Finite-size gap criteria for a 5-state chain with a matrix-product ground state

On an infinite chain with the states |0⟩, |1⟩, |2⟩, |3⟩, |4⟩, Ω has amplitudes ⋯A(s₁)A(s₂)⋯, where
A(0) = [[0,0,1], [2,0,0], [0,2,0]]
A(1) = [[0,1,0], [0,0,1], [1,0,0]]
A(2) = [[0,1,0], [0,0,2], [−1,0,0]]
A(3) = [[1,0,0], [0,1,0], [0,0,1]]
A(4) = [[0,1,0], [0,0,−1], [1,0,0]]
In H = Σhᵢ, each h projects 2 adjacent sites on the kernel of their density matrix in Ω. Bound the bulk gap Δ.

All bounds are rounded outwards (lower ones down, upper ones up). The percentage after “at least” comes from the printed bounds, and is rounded down.

The entries of A(s₁)A(s₂) give the 2-site states that occur in Ω:
(1,1): |01⟩ − |02⟩ + |04⟩ + 2|10⟩ + 2|20⟩ + |33⟩ + 2|40⟩
(1,2): 2|00⟩ + |13⟩ + |23⟩ + |31⟩ + |32⟩ + |34⟩ + |43⟩
(1,3): |03⟩ + |11⟩ + 2|12⟩ − |14⟩ + |21⟩ + 2|22⟩ − |24⟩ + |30⟩ + |41⟩ + 2|42⟩ − |44⟩
(2,1): 2|03⟩ + |11⟩ − |12⟩ + |14⟩ + 2|21⟩ − 2|22⟩ + 2|24⟩ + 2|30⟩ − |41⟩ + |42⟩ − |44⟩
(2,2): 2|01⟩ + 2|02⟩ + 2|04⟩ + 2|10⟩ + 4|20⟩ + |33⟩ − 2|40⟩
(2,3): 2|00⟩ + |13⟩ + 2|23⟩ + |31⟩ + 2|32⟩ − |34⟩ − |43⟩
(3,1): 4|00⟩ + |13⟩ − |23⟩ + |31⟩ − |32⟩ + |34⟩ + |43⟩
(3,2): 2|03⟩ + |11⟩ + |12⟩ + |14⟩ − |21⟩ − |22⟩ − |24⟩ + 2|30⟩ + |41⟩ + |42⟩ + |44⟩
(3,3): 2|01⟩ + 4|02⟩ − 2|04⟩ + |10⟩ − |20⟩ + |33⟩ + |40⟩
They span 9 of 25 dimensions. Products of length 2 span all 3×3 matrices and 3 sites have exactly 9 zero-energy states. So on any longer stretch those differ only by their end indices, and Ω is the infinite chain's only one. The range of h is the orthogonal complement, spanned by these vectors:
|13⟩ − |31⟩; |23⟩ − |32⟩; |34⟩ − |43⟩; 2|00⟩ − 3|13⟩ + |23⟩ − 4|31⟩ + |32⟩ + |34⟩
|01⟩ − |02⟩ − |20⟩ + 2|33⟩ − |40⟩; |01⟩ + |04⟩ + |10⟩ − |20⟩ − 2|33⟩; 2|01⟩ − 2|10⟩ + |20⟩ − 2|33⟩ + |40⟩; |02⟩ + 3|04⟩ − 2|10⟩ − |20⟩ + 2|33⟩ + |40⟩
|03⟩ − |30⟩; |03⟩ − |14⟩ − |42⟩; |11⟩ + |12⟩ − |41⟩ − |42⟩; |11⟩ − |14⟩ − |21⟩ + |24⟩; |11⟩ − |14⟩ − |41⟩ + |44⟩; |03⟩ − |11⟩ + |22⟩ + |24⟩ + |44⟩; |12⟩ − |14⟩ − |21⟩ − |22⟩ − |41⟩ − |44⟩; |03⟩ − |11⟩ + |14⟩ − |21⟩ + |22⟩ − |41⟩ − |44⟩

H² is H plus anticommutators, and only those of overlapping terms can be negative. Projectors obey {h₁,h₂} ≥ −c(h₁ + h₂), where c² is the largest eigenvalue x < 1 of h₁h₂. Its distinct blocks with such an x above 0:
On the 47 states connected to |000⟩ h₁ and h₂ have ranks 32 and 32; x = 0.802
On the 39 states connected to |001⟩ h₁ and h₂ have ranks 24 and 24; x = 0.886
On the 39 states connected to |003⟩ h₁ and h₂ have ranks 24 and 24; x = 0.863
So c ≤ 0.942: H² ≥ (1 − 2c)H has coefficient −0.884 and fails.

Finite-size criteria. Let εₘ be the least nonzero level of m consecutive terms. Here ε₃ ≥ 0.0635, so for weights wⱼ the translates of (Σwⱼhⱼ)² sum to at least ε₃(Σwⱼ)²H/3, by Cauchy–Schwarz. That sum counts the products of terms n apart with weight qₙ = Σwⱼwⱼ₊ₙ. Compared with q₁H², it lacks only products of commuting terms, which are ≥ 0, and h² = h bounds its excess.
Knabe's flat weights: w = (1, 1, 1), q = (3, 2, 1), so 2H² + H ≥ (3²/3)·0.0635H, which is empty unless ε₃ > 1/3.
Gosset and Mozgunov's j(m + 1 − j): w = (3, 4, 3), q = (34, 24, 9), so 24H² + 10H ≥ (10²/3)·0.0635H, which is empty unless ε₃ > 3/10.

The transfer map E(X) = ΣA(s)XA(s)ᵀ is [[1,3,1], [4,1,6], [3,4,1]] on X₁₁,X₂₂,X₃₃ and [[1,2,2], [4,1,−2], [1,2,1]] on X₁₂,X₂₃,X₃₁ (likewise transposed). From (x + 4)(x + 1)(x − 8)(x³ − 3x² − 3x − 7)² = 0 its top eigenvalue is λ = 8, with left eigenvector L = diag(1, 1, 1) and right R = diag(25, 46, 37). The next in modulus is 4.135, so the correlation length is 1.52.

One site has density matrix [[321,0,0,0,0], [0,108,95,0,34], [0,95,219,0,−53], [0,0,0,108,0], [0,34,−53,0,108]]/864. A single mode Σₓe^(ikx)(Oₓ − ⟨O⟩)Ω is orthogonal to Ω, so Δ is at most its energy f/S, where f and S are the Fourier sums over all x of ⟨O₀†HOₓ⟩ and of the connected Cₓ = ⟨O₀†Oₓ⟩. Cₓ and S come from unrounded values. The 9 best distinct bounds from the |s⟩⟨t|, with k the best multiple of π/2 or π/3 for each O:
O | ⟨O⟩ | C₀, C₁, C₂ | f | k | S | Δ ≤
|0⟩⟨0| | 107/288 | 0.233, −0.0321, 0.0100 | 0.2089 − 0.1058 cos k | 0 | 0.1835 | 0.562
|0⟩⟨1| | 0 | 1/8, 77/1728, 0.0201 | 0.0709 − 0.0000426 cos k | 0 | 0.290 | 0.245
|0⟩⟨2| | 0 | 73/288, 85/3456, 5/27648 | 0.143 + 0.00368 cos k | 0 | 0.313 | 0.469
|0⟩⟨3| | 0 | 1/8, 107/2304, 49/2048 | 0.07053 − 0.0006219 cos k | 0 | 0.3164 | 0.221
|0⟩⟨4| | 0 | 1/8, −13/432, −49/27648 | 0.07090 − 0.005946 cos k | π | 0.1786 | 0.431
|2⟩⟨3| | 0 | 1/8, 73/2304, 0.0107 | 0.114 + 0.0203 cos k | 0 | 0.224 | 0.600
|2⟩⟨4| | −53/864 | 0.121, −0.0139, 0.00577 | 0.1148 − 0.02358 cos k | π | 0.1714 | 0.808
|3⟩⟨0| | 0 | 107/288, 107/2304, 49/2048 | 0.464 − 0.00633 cos k | 0 | 0.563 | 0.813
|3⟩⟨1| | 0 | 1/8, 1/64, 9/1024 | 0.1636 − 0.003481 cos k | 0 | 0.1927 | 0.831
Optimizing a plane wave of one tensor B that replaces the A's on 1, 2, 3 sites (36, 180, 900 parameters, 5 s) gives Δ ≤ 0.0754, 0.0602, 0.0580 at k = 0.

The lower bounds from each length follow, but no length makes a finite-size criterion positive. A semidefinite program also looks for a γ for which H² − γH splits into positive m-term pieces and positive distant products, so Δ ≥ γ.
m | largest matrix | εₘ ≥ | unknowns in the program | γ | seconds
2 | 47 | 0.0587 | 56 | fails (≈ −0.42) | 0.04
3 | 219 | 0.0635 | 2322 | fails (≈ −0.0042) | 5

So Δ ≤ 0.0580, and none of these lower bounds is positive. The level ε₃ exceeds Δ by at least 9.4%.